The 6dσ level of CH⁶⁺ at R = 10 bohr

An electron in ℝ³ has H = −½Δ − 6/r_A − 1/r_B in atomic units, with A and B fixed 10 apart. In ξ = (r_A+r_B)/10 and η = (r_B−r_A)/10, 6dσ has axial angular momentum m = 0, 3 nodes in ξ and 2 nodes in η. We enclose the 6dσ eigenvalue E.

Bounds are rounded outwards (lower ones down, upper ones up). Gaps and percentages come from the printed numbers, unless stated otherwise.

At R = 0 the level is the 6d state of charge 7, at −49/72. 4sσ, 5pσ and 6dσ never cross, so at large R they end at −9/8 (n = 4 on A), −18/25 (n = 5 on A) and −1/2 (n = 6 on A), 6dσ with parabolic numbers n₁ = 3, n₂ = 2.

With E = −(1/50)p², 2r_Ar_B(H−E) splits into
X = −∂(ξ²−1)∂ + p²(ξ²−1) − 70ξ on ξ > 1 and Y = −∂(1−η²)∂ + p²(1−η²) − 50η on |η| < 1.
Let α be X's fourth eigenvalue, and β Y's third. Both grow with p, and they cancel at the p of 6dσ. So any p and λ with α ≥ λ ≥ −β prove E ≥ −(1/50)p², and the reverse inequalities prove the reverse.

For a lower bound take p = 5.43 and λ = −13.3, and put ν = 70/2p = 3500/543 and x = 10.86(ξ−1). Expand in Laguerre functions, f = e^(−x/2) Σ cₖLₖ(x). X is the diagonal 21.72(k+1/2) − ν(ν−1) − 70, plus D†D with D = x d/dx + x/2 − 2957/543. D†D is a sum of squares that link neighbouring k. Dropping the squares that reach k ≥ 5 can only lower X + 13.3. It leaves a diagonal tail ≥ 27.6 and this form, exact in the proof and rounded here:
−80.94c₀² − 59.22c₁² − 37.50c₂² − 15.78c₃² + 5.939c₄² + (5.446c₀ + c₁)² + (4.446c₁ + 2c₂)² + (3.446c₂ + 3c₃)² + (2.446c₃ + 4c₄)².
Gaussian elimination, here and below on the exact form, gives the pivots −51.3 (c₀), −37.9 (c₁), −19.5 (c₂), 4.67 (c₃), 1.44 (c₄). Each negative one counts an eigenvalue under λ, and with 3 negative pivots, α ≥ −13.3.

On series Σ (2l+1)uₗPₗ(η) of Legendre polynomials, Y − 13.3 has the form Σ [(2l+1)(l²+l−63.3)uₗ² + 50(l+1)(uₗ−uₗ₊₁)² + 29.4849(l+1)(l+2)(uₗ−uₗ₊₂)²/(2l+3)]. Dropping the squares that reach l ≥ 10 leaves a tail ≥ 46.7 and this symmetric 10×10 band matrix:
l | diagonal | to l+1 | to l+2 | pivot
0 | 6.357 | −50 | −19.66 | 6.36
1 | 1.482 | −100 | −35.38 | −392
2 | 33.70 | −150 | −50.55 | 138
3 | 91.80 | −200 | −65.52 | −21.6
4 | 191.3 | −250 | −80.41 | 2987
5 | 344.5 | −300 | −95.26 | 460
6 | 563.6 | −350 | −110.1 | 383
7 | 860.6 | −400 | −124.9 | 404
8 | 1108 | −450 | – | 412
9 | 1082 | – | – | 141
With 2 negative pivots, β ≥ 13.3 and E ≥ −(1/50)(5.43)² ≥ −0.590.

For an upper bound keep every square, but set the coefficients with k ≥ 5 or l ≥ 10 to zero, which can only raise α and β. At p = 5.35, λ = −14 and ν = 700/107, X + 14 gives
−81.56c₀² − 60.16c₁² − 38.76c₂² − 17.36c₃² + 4.044c₄² + (5.542c₀ + c₁)² + (4.542c₁ + 2c₂)² + (3.542c₂ + 3c₃)² + (2.542c₃ + 4c₄)² + (1.542c₄)²,
with pivots −50.8 (c₀), −37.9 (c₁), −20.0 (c₂), 3.74 (c₃), −5.21 (c₄), so α < −14. Y − 14 gives Σ [(2l+1)(l²+l−64)uₗ² + 50(l+1)(uₗ−uₗ₊₁)² + 28.6225(l+1)(l+2)(uₗ−uₗ₊₂)²/(2l+3)]:
l | diagonal | to l+1 | to l+2 | pivot
0 | 5.082 | −50 | −19.08 | 5.08
1 | −1.653 | −100 | −34.35 | −494
2 | 28.15 | −150 | −49.07 | 124
3 | 83.95 | −200 | −63.61 | −49.6
4 | 181.1 | −250 | −78.06 | 1434
5 | 332.1 | −300 | −92.47 | 410
6 | 548.9 | −350 | −106.9 | 331
7 | 843.7 | −400 | −121.2 | 298
8 | 1228 | −450 | – | 234
9 | 1715 | – | – | −238
With 3 negative pivots, β < 14 and E < −0.572.

Keeping N Laguerre and L Legendre terms, and tuning p, gives these bounds on E. The spreads are the distances between the two bounds on α, and on β, at the true p.
N | L | α spread | β spread | lower | upper | gap/(−E) | time
0 | 0 | – | – | −1.61 | none | – | 5 ms
5 | 4 | 0.3 | 65 | −1.000 | −0.376 | 108% | 9 ms
5 | 6 | 0.3 | 34 | −0.830 | −0.496 | 58% | 7 ms
5 | 8 | 0.3 | 7 | −0.617 | −0.561 | 9.7% | 8 ms
5 | 10 | 0.3 | 0.9 | −0.5864 | −0.5773 | 1.6% | 9 ms
6 | 12 | 0.0007 | 0.02 | −0.57970 | −0.57953 | 0.029% | 8 ms
6 | 14 | 0.0007 | 0.0002 | −0.5795588 | −0.5795519 | 0.0012% | 9 ms
8 | 16 | 7×10⁻⁹ | 8×10⁻⁷ | −0.5795543359 | −0.5795543294 | 1.1×10⁻⁶% | 9 ms
The first row, with no squares, solves 14p + 35/p − 1225/p² = 114. With long cuts but one whole group of squares omitted, the bound is −0.929 without 50(1−η) (60% too low), −0.776 without p²(1−η²) (34% too low) and −0.692 without D†D (19% too low).

Uncertified, the eigenfunctions of X and Y for 6dσ have ⟨ξ⟩ = 1.660, ⟨ξ²⟩ = 3.069, ⟨η⟩ = 0.589 and ⟨η²⟩ = 0.421. So ⟨1/r_A⟩ = (1/5)(1.660 + 0.589)/(3.069 − 0.421) = 0.170, ⟨1/r_B⟩ = (1/5)(1.660 − 0.589)/(3.069 − 0.421) = 0.0809. Their unrounded values give ⟨−½Δ⟩ = 0.520 and, by the virial theorem, dE/dR = 0.0059.

Going through the components of 6d, cuts that reach a gap of 0.01% before rounding give:
level | ξ, η nodes | p | N | L | E
6dσ | 3, 2 | 5.4 | 6 | 13 | [−0.57958, −0.57955]
6dπ | 3, 1 | 5.3 | 6 | 11 | [−0.57246, −0.57240]
6dδ | 3, 0 | 5.3 | 6 | 10 | [−0.56674, −0.56672]
This proves 6dσ < 6dπ < 6dδ.